Grand potential of free fermions on a two-dimensional net with coordination 2 and 4 at T = 1/2

The infinite net has sites A, B and C in each cell (r₁,r₂). The bonds are A–A(0,1), A–B, A–B(−1,0), B–C, B–C(1,−1) and their translates, where a bare letter means cell 0. Spinless fermions hop with the one-particle matrix h, whose elements are −1 on every bond, at zero chemical potential. With Boltzmann's constant 1, bound W = −T ln 2 − Ω, where Ω is the grand potential per site.

Bounds are rounded outwards (lower ones down, upper ones up), and the gaps between them come from the printed numbers.

Over h's eigenvalues ε, Ω = ⟨ε⟩/2 − T⟨ln 2cosh(ε/2T)⟩. So W is the mean of g(x) = (1/2) ln cosh(√x) over the spectrum of x = h². As a sum of T ln(1 + x/ν²) over Matsubara frequencies ν, g has derivatives of alternating sign. The largest absolute row sum of h is 4, so x ≤ 16.

Summing the squares in a row of hᵏ gives the diagonal of h²ᵏ.
At A, h²: 4×1² = 4; h⁴: 4² + 12×1² = 28; h⁶: 4×7² + 4×2² + 20×1² = 232; h⁸: 28² + 2×12² + 4×11² + 2×10² + 4×8² + 4×3² + 6×2² + 36×1² = 2108.
At B, h²: 4×1² = 4; h⁴: 4² + 8×1² = 24; h⁶: 2×7² + 2×5² + 2×2² + 20×1² = 176; h⁸: 24² + 4×11² + 2×10² + 2×8² + 14×2² + 28×1² = 1472.
At C, h²: 2×1² = 2; h⁴: 2² + 6×1² = 10; h⁶: 2×5² + 14×1² = 64; h⁸: 10² + 4×8² + 2×6² + 6×2² + 30×1² = 482.

For k = 0, 1, …, the moments mₖ = ⟨xᵏ⟩ begin 1, 10/3, 62/3, 472/3, 1354, 12670, 377720/3, 1308182. The means of (16 − x)xᵏ begin 38/3, 98/3, 520/3, 3490/3, 8994, 230440/3.

A Gauss, Radau or Lobatto rule replaces the spectrum by a few weighted nodes with the same moments up to order K, fixing none, one or both ends of x's range as nodes. The others are the roots of a polynomial that is orthogonal under the weight which vanishes at those ends. The rule integrates a Hermite interpolant of g, whose remainder has one sign, so rules with a node at 0 give lower bounds and the others upper bounds.
K = 1: Lobatto gives (19/24) g(0) + (5/24) g(16), so W ≥ 0.344.
   Gauss gives g(10/3), so W ≤ 0.580.
K = 2: Radau gives (43/93) g(0) + (50/93) g(31/5), so W ≥ 0.484.
   Radau gives (722/765) g(49/19) + (43/765) g(16) ≈ 0.4494 + 0.0929, so W ≤ 0.543.
K = 3: Lobatto gives 0.4069 g(0) + 0.5757 g(260/49) + (73/4192) g(16) ≈ 0 + 0.466 + 0.029, so W ≥ 0.495.
   Gauss, from the roots of 43x² − 398x + 438, gives 0.6931 g(1.277) + 0.3069 g(7.979) ≈ 0.186 + 0.328, so W ≤ 0.514.
K = 4: Radau, from the roots of 219x² − 2839x + 7265, gives 0.3204 g(0) + 0.52003 g(3.5086) + 0.15957 g(9.4548) ≈ 0 + 0.31288 + 0.19020, so W ≥ 0.5030.
   Radau, from the roots of 2539x² − 20415x + 17905, gives 0.62392 g(1.0019) + 0.36926 g(7.0387) + 0.0068210 g(16) ≈ 0.1355 + 0.3628 + 0.0113, so W ≤ 0.5096.
K = 5: Lobatto, from the roots of 17905x² − 207359x + 462635, gives 0.2958 g(0) + 0.4898 g(3.017) + 0.2117 g(8.564) + 0.002667 g(16) ≈ 0 + 0.2631 + 0.2367 + 0.0044, so W ≥ 0.5042.
   Gauss, from the roots of 6983x³ − 112245x² + 432697x − 221252, gives 0.4976 g(0.6017) + 0.41023 g(5.0540) + 0.092205 g(10.418) ≈ 0.06837 + 0.32122 + 0.11692, so W ≤ 0.5066.
K = 6: Radau, from the roots of 55313x³ − 1080180x² + 5904452x − 8091247, gives 0.2510 g(0) + 0.3965 g(2.073) + 0.2956 g(6.358) + 0.056947 g(11.097) ≈ 0 + 0.15885 + 0.27118 + 0.07515, so W ≥ 0.50518.
   Radau, from the roots of 1642387x³ − 24184520x² + 83957408x − 36415953, gives 0.46264 g(0.50457) + 0.410197 g(4.53877) + 0.126058 g(9.68189) + 0.001102 g(16) ≈ 0.054024 + 0.297660 + 0.152556 + 0.001822, so W ≤ 0.50607.

Gaps are relative to the last row's midpoint, W ≈ 0.506, and some odd K are skipped.
K | W ≥ | W ≤ | gap/W
6 | 0.50518 | 0.50607 | 0.18%
7 | 0.50534 | 0.50568 | 0.067%
8 | 0.50548 | 0.50562 | 0.028%
10 | 0.505524 | 0.505544 | 0.0040%
12 | 0.5055302 | 0.5055333 | 0.00061%
14 | 0.50553125 | 0.50553174 | 9.7×10⁻⁵%
These rules and 20 exact moments took 0.1 s. The high-temperature series begins 5/6 − 31/36 + 236/135 − 11509/2520 ≈ −2.847, with growing terms. At K = 8, knowing only x ≤ 32 gives W ≤ 0.50565, and having no ceiling W ≤ 0.50568, which multiply the gap by 1.2 and 1.4.

The derivatives of ½√x tanh(√x/2T) and of √x alternate too. At K = 14, the first gives the energy −0.7196536 ≤ ⟨H − μN⟩ ≤ −0.7196475 per site, hence for the entropy s = (⟨H − μN⟩ − Ω)/T, 0.264902 ≤ s ≤ 0.264916. The second gives −0.786 ≤ Ω ≤ −0.772 at T = 0.